Slowest relaxation of a stirred mixture of 4 species

N particles react by
A + B ⇌ A + C, k = 3 forward, 1 back
A + C ⇌ A + D, k = 1 forward, 3 back
2B ⇌ B + D, k = 1 forward, 1 back
2B ⇌ 2C, k = 9 forward, 1 back
B + C ⇌ C + D, k = 1 forward, 1 back
B + D ⇌ 2D, k = 1 forward, 1 back
at rates k·nn′/N, or k·n(n − 1)/N for like reactants. Bound the master equation's least nonzero decay rate Δ, over all compositions, as N → ∞.

All bounds are rounded outwards (lower ones down, upper ones up). The percentage width comes from the printed bounds.

Write dp/dt = −Hp/N. Detailed balance holds at A:B:C:D = 1:1:3:1, so H is similar to a sum of positive terms hᵢⱼ, one for each pair of particles. It conserves n(B) + n(C) + n(D). Two particles: H = [[3,−1,0], [−3,2,−3], [0,−1,3]] on AB,AC,AD; H = [[20,−1,−2,0], [−2,2,0,−2], [−18,0,2,0], [0,−1,0,2]] on BB,BD,CC,DD; H = [[1,−1], [−1,1]] on BC,CD; and H = 0 on any other pair. So a pair term has norm at most 21.91.

Upper bounds. The fractions obey a′ = 0, b′ = −3ab + ac − 19b² − bc + 2c² + cd + d², c′ = 3ab − 2ac + 3ad + 18b² − 2c², d′ = ac − 3ad + b² + bc − cd − d². Near an equilibrium, linear observables are eigenfunctions up to an error of order 1/√N, so each nonzero eigenvalue x of the linearized dynamics is at least Δ. Among the species present, its matrix is minus the Jacobian. For absent species it is instead minus the rate matrix of one such particle in that background, which counts as lost when a reaction leaves two of them. A search for equilibria with low x gave these examples. By composition A:B:C:D,
1:0:0:0 has [[0,0,0,0], [0,3,−1,0], [0,−3,2,−3], [0,0,−1,3]], x²(x − 3)(x − 5) = 0, so Δ ≤ 3.
0:1:3:1 has [[0,0,0,0], [0,41,−12,−5], [0,−36,12,0], [0,−5,0,5]]/5, x²(5x² − 58x + 60) = 0, so Δ ≤ (29 − √541)/5 ≤ 1.1482.
1:6:18:6 has [[0,0,0,0], [0,249,−73,−30], [0,−219,74,−3], [0,−30,−1,33]]/31, x²(961x² − 11036x + 12195) = 0, so Δ ≤ 1.239.
1:1:3:1 has [[0,0,0,0], [0,44,−13,−5], [0,−39,14,−3], [0,−5,−1,8]]/6, x²(36x² − 396x + 545) = 0, so Δ ≤ (33 − 4√34)/6 ≤ 1.613.
1:2:6:2 has [[0,0,0,0], [0,85,−25,−10], [0,−75,26,−3], [0,−10,−1,13]]/11, x²(121x² − 1364x + 1675) = 0, so Δ ≤ (62 − 3√241)/11 ≤ 1.403.

Lower bounds. H² sums products of pair terms that coincide (≥ 0), share one particle (T) or are disjoint (R ≥ 0). If T + tR ≥ κH for n particles and some fixed t, averaging over the n-subsets of N particles gives T + tR(n − 3)/(N − 3) ≥ κH(N − 2)/(n − 2). For large N the left side is at most H², so Δ ≥ κ/(n − 2). For n = 3, κ is the least generalized eigenvalue away from the zero mode. On the classes of connected states on which H acts:
AAB,AAC,AAD: H = [[6,−2,0], [−6,4,−6], [0,−2,6]], T = [[24,−10,6], [−30,20,−30], [6,−10,24]], (κ − 3)(κ − 5) = 0, κ = 3
ABB,ABC,ABD,ACC,ACD,ADD: H = [[26,−1,−1,−2,0,0], [−6,6,−3,−2,−1,0], [−2,−1,8,0,−1,−2], [−18,−3,0,6,−3,0], [0,−1,−3,−2,6,−6], [0,0,−1,0,−1,8]], T = [[258,−20,−12,−18,8,0], [−120,28,−18,0,−4,12], [−24,−6,42,4,−6,−24], [−162,0,18,24,−18,18], [48,−4,−18,−12,28,−48], [0,2,−12,2,−8,42]], 165κ⁵ − 4294κ⁴ + 40190κ³ − 167283κ² + 302796κ − 189000 = 0, κ = 1.342
BBB,BBD,BCC,BDD,CCD,DDD: H = [[60,−2,−2,0,0,0], [−6,24,0,−4,−2,0], [−54,0,4,0,−2,0], [0,−4,0,6,0,−6], [0,−18,−2,0,4,0], [0,0,0,−2,0,6]], T = [[2406,−124,−84,6,8,0], [−372,186,12,−68,−12,18], [−2268,108,84,0,−12,0], [18,−68,0,42,4,−48], [216,−108,−12,36,12,0], [0,6,0,−16,0,30]], 8κ⁵ − 446κ⁴ + 5463κ³ − 19798κ² + 8584κ + 29088 = 0, κ = −0.9176
BBC,BCD,CCC,CDD: H = [[22,−2,−6,0], [−4,4,0,−4], [−18,0,6,0], [0,−2,0,4]], T = [[158,−28,−36,6], [−56,20,12,−20], [−108,18,24,0], [6,−10,0,14]], κ³ − 11κ² + 20κ + 23 = 0, κ = −0.7860
That proves nothing.
For n = 4, t = 1, κ is the least generalized eigenvalue away from the zero mode. On the classes of connected states on which H acts:
AAAB,AAAC,AAAD: H = [[9,−3,0], [−9,6,−9], [0,−3,9]], T + R = [[72,−30,18], [−90,60,−90], [18,−30,72]], (κ − 6)(κ − 10) = 0, κ = 6
AABB,AABC,AABD,AACC,AACD,AADD: H = [[32,−2,−1,−2,0,0], [−12,11,−6,−4,−1,0], [−2,−2,14,0,−2,−2], [−18,−6,0,10,−6,0], [0,−1,−6,−4,11,−12], [0,0,−1,0,−2,14]], T + R = [[600,−62,−18,−32,16,0], [−372,136,−102,−36,10,24], [−36,−34,168,16,−34,−36], [−288,−54,72,104,−90,72], [96,10,−102,−60,136,−228], [0,4,−18,8,−38,168]], κ = 4.782
the 10 states connected to ABBB: κ = 2.791
the 9 states connected to BBBB: κ = 0.1645
BBBC,BBCD,BCCC,BCDD,CCCD,CDDD: H = [[63,−3,−6,0,0,0], [−9,27,0,−6,−6,0], [−54,0,9,0,−3,0], [0,−6,0,9,0,−9], [0,−18,−3,0,9,0], [0,0,0,−3,0,9]], T + R = [[3000,−224,−300,16,36,0], [−672,440,60,−160,−84,48], [−2700,180,288,0,−48,0], [48,−160,0,116,24,−132], [324,−252,−48,72,72,0], [0,16,0,−44,0,84]], 45κ⁵ − 3582κ⁴ + 81112κ³ − 664992κ² + 1739136κ − 120832 = 0, κ = 0.07141
So Δ ≥ 0.0357.

Lower bounds on Δ as n grows. Knabe's version uses only the n-particle gap ε and the pair term's norm, and the other columns are κ/(n − 2):
n | largest matrix | gap ε of H ≥ | Knabe (ε − 21.91)/(n − 2) | t = 0 | t = 1 | t = 100 | seconds
3 | 6 | 1.803 | none | fails (≈ −0.92) | fails (≈ −0.92) | fails (≈ −0.92) | 0.02
4 | 10 | 3.112 | none | fails (≈ −0.31) | 0.0357 | 0.939 | 0.04
5 | 15 | 4.392 | none | 0.0518 | 0.493 | 1.102 | 0.07
7 | 28 | 6.78 | none | 0.441 | 0.832 | 1.1407 | 0.1
10 | 55 | 10.24 | none | 0.720 | 0.981 | 1.1447 | 0.1
15 | 120 | 15.99 | none | 0.911 | 1.056 | 1.1461 | 0.4
25 | 325 | 27.48 | 0.242 | 1.03 | 1.099 | 1.1470 | 3

So 1.1470 ≤ Δ ≤ 1.1482, a width of 0.10% of the upper bound. A worst state (uncertified) at n = 25, t = 100 has mean composition ≈0:19:58:23%, against 0:20:60:20% for the best equilibrium above.